Combining N-representability conditions on a budget: 8 electrons in 7 orbitals of [H₂B···H···OCHO]⁻ with H1 1.56 Å from B and 1.09 Å from O5

The reacting complex [H₂B···H···OCHO]⁻, with H1 1.56 Å from B and 1.09 Å from O5, in a straight line. Bond lengths in Å: B–H3, B–H4 1.16. We keep 8 electrons in 7 localized RHF/6-31G orbitals, and freeze the other 24. Filled in the mean field: 1 = sp(O5), 2 = σ(B–H3), 3 = σ(B–H4), 4 = σ(H1–B). Empty: 5 = p(B), 6 = σ*(B–H4), 7 = σ*(B–H3).

H = Σ h_pq E_pq + ½ Σ (pq|rs)(E_pq E_rs − δ_qr E_ps), where E_pq = a_p†a_q + b_p†b_q, and a and b annihilate up and down electrons. Our bounds are for this finite model, defined by these rounded integrals, with h_pq = h_qp, (pq|rs) = (qp|rs) = (rs|pq) and all others zero. Repulsion integrals under 12 were replaced by their mean field. All energies are in millihartree.
h11 = −2498, h22 = −2588, h33 = −2576, h44 = −2474, h55 = −2302, h66 = −1847, h77 = −1859, h12 = 2, h13 = 8, h14 = −21, h23 = −85, h24 = −62, h26 = −23, h27 = −195, h34 = −61, h36 = −212, h37 = −25, h46 = −6, h47 = −4, h67 = −15
(11|11) = 875, (11|22) = 156, (11|33) = 151, (11|44) = 247, (11|55) = 179, (11|66) = 162, (11|77) = 165, (22|22) = 624, (22|33) = 324, (22|44) = 337, (22|55) = 399, (22|66) = 358, (22|77) = 578, (33|33) = 624, (33|44) = 336, (33|55) = 400, (33|66) = 579, (33|77) = 361, (44|44) = 520, (44|55) = 411, (44|66) = 370, (44|77) = 372, (55|55) = 481, (55|66) = 419, (55|77) = 420, (66|66) = 583, (66|77) = 392, (77|77) = 581
(24|24) = 15, (25|25) = 32, (26|26) = 20, (27|27) = 136, (34|34) = 15, (35|35) = 33, (36|36) = 137, (37|37) = 21, (45|45) = 45, (46|46) = 26, (47|47) = 26, (56|56) = 29, (57|57) = 29, (67|67) = 24
(11|14) = 22, (11|27) = 13, (11|36) = 15, (11|67) = −12, (22|27) = −64, (22|34) = −14, (22|36) = 65, (22|37) = 33, (22|46) = −33, (22|47) = 35, (22|67) = 14, (33|24) = −14, (33|26) = 32, (33|27) = 66, (33|36) = −62, (33|46) = 36, (33|47) = −33, (33|67) = 13, (44|14) = −17, (44|24) = 20, (44|26) = −21, (44|27) = 63, (44|34) = 22, (44|36) = 64, (44|37) = −21, (44|67) = −38, (55|23) = 12, (55|24) = 13, (55|27) = 71, (55|34) = 14, (55|36) = 71, (66|26) = 23, (66|27) = 71, (66|36) = −51, (66|46) = 25, (66|47) = −20, (77|27) = −48, (77|36) = 71, (77|37) = 23, (77|46) = −19, (77|47) = 23
(23|37) = 12, (24|26) = −12, (24|27) = 12, (24|47) = 14, (25|35) = 16, (25|45) = 19, (25|56) = 14, (25|57) = 27, (26|67) = 17, (27|36) = 18, (27|47) = −12, (34|36) = 14, (34|37) = −13, (34|46) = 13, (35|45) = 20, (35|56) = 28, (35|57) = 14, (36|46) = −12, (37|67) = 18, (45|56) = 17, (45|57) = 17, (46|47) = −21, (56|57) = 13

What is the best lower bound on the energy E of the lowest singlet that we can find, if the conditions that we add to P, Q and G may cost 3000 in all? The variational 2-RDM (two-electron reduced density matrix) lower bound, or bootstrap, is a semidefinite program. Its unknowns are the one- and two-body moments (expectation values), and it minimizes ⟨H⟩ under conditions that the true state meets. The moments that it finds, the minimizer, need not be those of any state. They can be taken real, and averaged over spin rotations and the changes of orbitals' signs that leave H unchanged. We start with the sum rules ⟨N⟩ = 8, ⟨E_pq N⟩ = 8⟨E_pq⟩ and ⟨S²⟩ = 0, and with ⟨O†O⟩ ≥ 0 for every O that removes two electrons (the P condition), adds two (Q) or moves one (G).

For orbital 1, say, α1 = a1†a1, β1 = b1†b1, α1′ = 1 − α1, n1 = E11, m1 = 2 − n1, S1 is its spin, and z1, s1 and d1 project on zero, single and double occupation. A configuration lists the number of electrons in each orbital. The upper bound comes from a trial state, here the lowest singlet eigenvector, at −11517.361. Its main configurations, with their weights rounded down, are 2222000 97.5%, 2202020 0.65%, 2022002 0.64%, 2220200 0.62%, 2211200 0.08%, 2121200 0.06%. Numbers are computed in floating point unless they are called proved. Proved bounds are rounded outwards. Unproved energies and gains can be off by 1 in their last digit, as we round them so that they add up. Working uses the printed numbers, an expectation value given without working uses the unrounded moments, and a 0 may be a small number rounded.

P, Q and G give −11523.887, which leaves a gap of 6.526. We show a few of the moments, rounded, in units of 10⁻⁴. We mostly pick ones that differ a lot from the trial state's, or that a test below depends on.
moment | meaning | trial state | minimizer
d7 | σ*(B–H3) doubly occupied | 71 | 97
m2m4 | holes in σ(B–H3) times holes in σ(H1–B) | 13 | 193
m2n6 | holes in σ(B–H3) times electrons in σ*(B–H4) | 9 | 169
m4n7 | holes in σ(H1–B) times electrons in σ*(B–H3) | 25 | 205
n6n7 | electrons in σ*(B–H4) times electrons in σ*(B–H3) | 9 | 194
E72² | a pair from σ(B–H3) to σ*(B–H3) | −1611 | −1867
E64E74 | electrons from σ(H1–B) to σ*(B–H4) and from σ(H1–B) to σ*(B–H3) | 278 | 916
Against the trial state, the minimizer changes the terms of H that move no electrons by +8.92. Among the others, it saves most on moving a pair from σ(B–H3) to σ*(B–H3) (−3.48), then a pair from σ(B–H4) to σ*(B–H4) (−3.36), then two electrons from σ(H1–B) to σ*(B–H4) and σ*(B–H3) (−2.68).
With K = n5 + n6 + n7 electrons excited, ⟨K(K − 1)⟩/⟨K⟩ would be 1 for double excitations alone. It is 1.03 in the trial state and 2.59 in the minimizer, whose excitations come in larger bunches.

Erdahl's T1 condition is ⟨O†O + OO†⟩ ≥ 0 for any sum O of products of three annihilators. The three-body terms cancel. T2 is like T1, but for products of a creator followed by two annihilators. The negative eigenvalues of the whole T1 matrix, over spin orbitals, add up to −1617 in those units, with most weight on products of the orbitals 346 (8%), 247 (7%), 356 (7%) and 257 (7%). Those of T2 add up to −7663, led by 4†36 (3%), 4†27 (3%), 5†36 (3%) and 5†27 (3%).

To find the numbered tests, we scan thousands of simple inequalities at the minimizer, and pick a few that it breaks, favouring short ones with a large estimated gain.

(1) This tests the amplitude for moving two electrons from σ(H1–B) to σ*(B–H4) and σ*(B–H3) with the T2 operators u = b6†b4a6, v = b7†b4a7 and w = a4†a6a7, writing (u,v) for ⟨u†v + vu†⟩.
(u,u) = ⟨β4α6β6′ + β4′α6′β6⟩ = ⟨½ n6 − d6 − ⅔ S4·S6⟩ = ½(197) − 97 − ⅔(0) = 1.5
(v,v) = ⟨β4α7β7′ + β4′α7′β7⟩ = ⟨½ n7 − d7 − ⅔ S4·S7⟩ = ½(196) − 97 − ⅔(−1) ≈ 1.7
(w,w) = ⟨α4′α6α7 + α4α6′α7′⟩ = ⟨1 − ½ m4 − ½ n6 − ½ n7 + ¼ m4n6 + ¼ m4n7 + ¼ n6n7 − ⅓ S4·S6 − ⅓ S4·S7 + ⅓ S6·S7⟩ = 10000 − ½(259) − ½(197) − ½(196) + ¼(208) + ¼(205) + ¼(194) − ⅓(0) − ⅓(−1) + ⅓(0) ≈ 9826
(u,v) = ⟨−a6†b7†b6a7⟩ = ⟨⅔ S6·S7⟩ = ⅔(0) = 0
(u,w) = ⟨−a7†b6†b4a4⟩ = ⟨−½ E64E74⟩ = −½(916) = −458
(v,w) = ⟨a6†b7†b4a4⟩ = ⟨½ E64E74⟩ = ½(916) = 458
For O = 16u − 16v + w, (O,O) = 256(1.5) + 256(1.7) + 9826 − 512(0) + 32(−458) − 32(458) ≈ −18667, which is impossible. The trial state gives 4243.

(2) This tests the amplitude for moving two electrons from σ(H1–B) to σ*(B–H4) and σ*(B–H3) with the T1 operators u = a2a6b7, v = a2b6a7 and w = a2a4b4.
(u,u) = ⟨α2α6β7 + α2′α6′β7′⟩ = ⟨½ m2 − ¼ m2n6 − ¼ m2n7 + ¼ n6n7 + ⅓ S2·S6 − ⅓ S2·S7 − ⅓ S6·S7⟩ = ½(208) − ¼(169) − ¼(385) + ¼(194) + ⅓(0) − ⅓(−1) − ⅓(0) ≈ 14.3
(v,v) = ⟨α2β6α7 + α2′β6′α7′⟩ = ⟨½ m2 − ¼ m2n6 − ¼ m2n7 + ¼ n6n7 − ⅓ S2·S6 + ⅓ S2·S7 − ⅓ S6·S7⟩ = ½(208) − ¼(169) − ¼(385) + ¼(194) − ⅓(0) + ⅓(−1) − ⅓(0) ≈ 13.7
(w,w) = ⟨α2α4β4 + α2′α4′β4′⟩ = ⟨1 − ½ m2 − m4 + z4 + ½ m2m4⟩ = 10000 − ½(208) − 259 + 117 + ½(193) = 9850.5
(u,v) = ⟨−a6†b7†b6a7⟩ = ⟨⅔ S6·S7⟩ = ⅔(0) = 0
(u,w) = ⟨a6†b7†b4a4⟩ = ⟨½ E64E74⟩ = ½(916) = 458
(v,w) = ⟨−a7†b6†b4a4⟩ = ⟨−½ E64E74⟩ = −½(916) = −458
For O = 11u − 11v − w, (O,O) = 121(14.3) + 121(13.7) + 9850.5 − 242(0) − 22(458) + 22(−458) = −6913.5, which is impossible. The trial state gives 7783.

T2′ extends T2 by letting each of its two squares add its own single annihilators, on any of the same orbitals, to O.
(3) This tests the amplitude for moving two electrons from σ(H1–B) to σ*(B–H4) and σ*(B–H3) with the T2′ operators u = b7†b6a7, v = α4′a6 and w = b7†a4b4.
(u,u) = ⟨β6α7β7′ + β6′α7′β7⟩ = ⟨½ n7 − d7 − ⅔ S6·S7⟩ = ½(196) − 97 − ⅔(0) = 1
(v,v) = ⟨α4′α6 + α4′α6′⟩ = ⟨½ m4⟩ = ½(259) = 129.5
(w,w) = ⟨α4β4β7′ + α4′β4′β7⟩ = ⟨1 − m4 − ½ n7 + z4 + ½ m4n7⟩ = 10000 − 259 − ½(196) + 117 + ½(205) = 9862.5
(u,v) = 0
(u,w) = ⟨−a7†b6†b4a4⟩ = ⟨−½ E64E74⟩ = −½(916) = −458
(v,w) = ⟨−a6†b7†b4a4⟩ = ⟨−½ E64E74⟩ = −½(916) = −458
For O = 20u + 3v + w, (O,O) = 400(1) + 9(129.5) + 9862.5 + 120(0) + 40(−458) + 6(−458) = −9640, which is impossible. The trial state gives 6589.

(4) This tests the amplitude for moving an electron from σ*(B–H4) to σ*(B–H3) with the T1 operators u = a2b4a7, v = a2b3a7 and w = a2b4a6.
(u,u) = ⟨α2β4α7 + α2′β4′α7′⟩ = ⟨½ n7 + ¼ m2m4 − ¼ m2n7 − ¼ m4n7 − ⅓ S2·S4 + ⅓ S2·S7 − ⅓ S4·S7⟩ = ½(196) + ¼(193) − ¼(385) − ¼(205) − ⅓(−4) + ⅓(−1) − ⅓(−1) ≈ 0.1
(v,v) = ⟨α2β3α7 + α2′β3′α7′⟩ = ⟨½ n7 + ¼ m2m3 − ¼ m2n7 − ¼ m3n7 − ⅓ S2·S3 + ⅓ S2·S7 − ⅓ S3·S7⟩ = ½(196) + ¼(166) − ¼(385) − ¼(169) − ⅓(1) + ⅓(−1) − ⅓(0) ≈ 0.3
(w,w) = ⟨α2β4α6 + α2′β4′α6′⟩ = ⟨½ n6 + ¼ m2m4 − ¼ m2n6 − ¼ m4n6 − ⅓ S2·S4 + ⅓ S2·S6 − ⅓ S4·S6⟩ = ½(197) + ¼(193) − ¼(169) − ¼(208) − ⅓(−4) + ⅓(0) − ⅓(0) ≈ 54
(u,v) = ⟨−b4†b3α2′ + b4†b3α7⟩ = ⟨−⅓ E43m2 + ⅓ E43n7 + ⅙ E42E23 + ⅙ E73E47⟩ = −⅓(−48) + ⅓(−20) + ⅙(−20) + ⅙(9) = 7.5
(u,w) = ⟨a7†a6 − a7†a6α2′ − a7†a6β4′⟩ = ⟨½ E76 − ⅙ E76m2 − ⅓ E76m4 − ⅙ E72E26 + ⅙ E74E46⟩ = ½(5) − ⅙(23) − ⅓(−100) − ⅙(13) + ⅙(−36) ≈ 23.8
(v,w) = ⟨a7†b3†b4a6⟩ = ⟨⅓ E34E76 + ⅙ E74E36⟩ = ⅓(−29) + ⅙(−5) = −10.5
For O = 2u − v − w, (O,O) = 4(0.1) + 0.3 + 54 − 4(7.5) − 4(23.8) + 2(−10.5) = −91.5, which is impossible. The trial state gives 79. Mixing in 91.5/170.5 ≈ 54% of the trial state would repair it, so alone it can close at most that much of the gap.

Braces limit O to some orbitals. Three sets in braces give the orbitals for each of O's three factors. Doublet or quartet limits O to that spin. We can ask that a few orbitals have a positive reduced density matrix, with only the electron numbers and spins that the other orbitals can complete. Its higher moments are new unknowns, shared with any other condition on those orbitals. Three-positivity is ⟨O†O⟩ ≥ 0 for every O with terms of degree one and three, with the three-body moments as new unknowns.
A condition's cost is its number of Lagrange multipliers: one for an equation or inequality, and r(r + 1)/2 for each spin block with r rows, which makes 3724 for P, Q and G. Its least eigenvalue is that of its matrix at the current minimizer, in the moments' units, with a row for each distinct product of operators. Its gain is the rise in the bound when we add it and solve again. A density matrix has a row for each allowed state. Higher moments are chosen to make the least eigenvalue as large as possible, even where kept conditions share them.
These are the candidates, each tried on its own. Some come from the tests. The others are of types drawn at random, with any orbitals picked from many choices for a large estimated gain, at this minimizer or at the one with another candidate added.
condition | cost | least eigenvalue | gain
(a) (4) alone | 1 | – | 0.130
(b) (1) with any coefficients | 6 | −41 | 1.238
(c) quartet T2 on {2,3,6,7}†{2,4,6,7}{3,4,6,7} | 820 | −36 | 2.878
(d) T1 on {2,3,5,6,7} | 875 | −36 | 2.631
(e) density matrix of {2,3,6,7} | 902 | −1.8 | 3.448
(f) density matrix of {3,4,6,7} | 902 | −2.0 | 3.635
(g) three-positivity on {5,6,7} | 1094 | −15 | 0.351
(h) density matrices of {2,3,4,6} and {2,3,4,7} | 1804 | −1.7 | 5.483

Do the gains add? We try some pairs.
conditions | cost | sum of their gains | gain together
(a) and (b) | 7 | 1.368 | 1.238
(a) and (e) | 903 | 3.578 | 3.448
(a) and (f) | 903 | 3.765 | 3.635
(b) and (d) | 881 | 3.869 | 3.145
(b) and (e) | 908 | 4.686 | 3.454
(c) and (d) | 1695 | 5.509 | 3.675
(c) and (e) | 1722 | 6.326 | 4.080
(d) and (g) | 1969 | 2.982 | 2.920
(e) and (f) | 1804 | 7.083 | 5.084
(e) and (g) | 1996 | 3.799 | 3.907
(f) and (h) | 2706 | 9.118 | 6.020
(g) and (h) | 2898 | 5.834 | 5.497
Of these pairs, (f) and (h) overlap most, by 3.098. (e) and (g) help each other most, by 0.108.

These are all the combinations that fit the budget and leave no room for another candidate.
conditions | cost | sum of their gains | gain together
(a), (b), (c), (d) and (e) | 2604 | 10.325 | 4.267
(a), (b), (c), (d) and (f) | 2604 | 10.512 | 4.904
(a), (b), (c), (d) and (g) | 2796 | 7.228 | 3.970
(a), (b), (c), (e) and (f) | 2631 | 11.329 | 5.268
(a), (b), (c), (e) and (g) | 2823 | 8.045 | 4.308
(a), (b), (c), (f) and (g) | 2823 | 8.232 | 4.559
(a), (b), (c) and (h) | 2631 | 9.729 | 5.818
(a), (b), (d), (e) and (f) | 2686 | 11.082 | 5.297
(a), (b), (d), (e) and (g) | 2878 | 7.798 | 4.191
(a), (b), (d), (f) and (g) | 2878 | 7.985 | 4.606
(a), (b), (d) and (h) | 2686 | 9.482 | 5.531
(a), (b), (e), (f) and (g) | 2905 | 8.802 | 5.084
(a), (b), (e) and (h) | 2713 | 10.299 | 6.036
(a), (b), (f) and (h) | 2713 | 10.486 | 6.020
(a), (b), (g) and (h) | 2905 | 7.202 | 5.502
We keep (a), (b), (e) and (h). Adding up the separate gains would have chosen (a), (b), (c), (e) and (f), and lost 0.768.

The gap is now 0.490. What is still wrong with the minimizer? The unit is now 10⁻⁵.
moment | meaning | trial state | minimizer
d5 | p(B) doubly occupied | 969 | 1031
n5n6 | electrons in p(B) times electrons in σ*(B–H4) | 39 | 147
n5n7 | electrons in p(B) times electrons in σ*(B–H3) | 38 | 149
S4·S5 | spin correlation of σ(H1–B) and p(B) | 0 | −11
E64E74 | electrons from σ(H1–B) to σ*(B–H4) and from σ(H1–B) to σ*(B–H3) | 2779 | 3419
Against the trial state, the minimizer changes the terms of H that move no electrons by +1.17. Among the others, it saves most on moving two electrons from σ(H1–B) to σ*(B–H4) and σ*(B–H3) (−0.27), then a pair from σ(B–H4) to σ*(B–H4) (−0.26), then a pair from σ(B–H3) to σ*(B–H3) (−0.26).

The negative eigenvalues of T1 add up to −707, led by 445 (12%), 455 (12%), 346 (9%) and 257 (8%). Those of T2 add up to −2482, led by 4†27 (8%), 4†36 (7%), 4†45 (5%) and 5†36 (5%).

(5) An odd number of electrons in σ(H1–B) leaves a net spin. With Y = m4 − 1 and T = S4 + 2 S5, Y + 2Tz is odd, so its square is at least 1, and averaging over rotations gives 3Y² + 4T² ≥ 3.
⟨Y²⟩ = ⟨1 − m4 + 2 z4⟩ = 100000 − 1772 + 2(757) = 99742
⟨T²⟩ = ⟨¾ s4 + 3 s5 + 4 S4·S5⟩ = ¾(259) + 3(6) + 4(−11) ≈ 168
⟨3Y² + 4T² − 3⟩ = 3(99742) + 4(168) − 300000 = −102, which is impossible. The trial state gives 0.

(6) The spin of σ*(B–H4) can couple to p(B) only while that holds one electron, and S5·S6 is −¾ in a singlet and ¼ in a triplet. So S5·S6 ≤ ¼ s5.
⟨¼ s5 − S5·S6⟩ = ¼(6) − 9 = −7.5, which is impossible. The trial state gives 0.

Leaving out each addition in turn would lose 0.000, 0.000, 0.549 and 2.582. So (1) with any coefficients, for one, could now be dropped. For comparison, P, Q and G would leave 1.374 with all of T1 at a cost of 6958, or 0.028 with all of T2′ at a cost of 74781.

For the conditions that we kept, the Lagrange multipliers write H as a constant plus terms with nonnegative expectation values (a sum-of-squares certificate, too long to print). Rounding them and the trial state, checking in exact arithmetic and rounding the result outwards proves −11517.851 ≤ E ≤ −11517.360.
Evaluating the certificate in the trial state shows where the remaining gap is, rounded so as to add up: 0.137 in P, 0.047 in Q, 0.062 in G, 0.067 in the density matrix of {2,3,6,7} and 0.177 in the density matrices of {2,3,4,6} and {2,3,4,7}. The other conditions have under 0.001 each.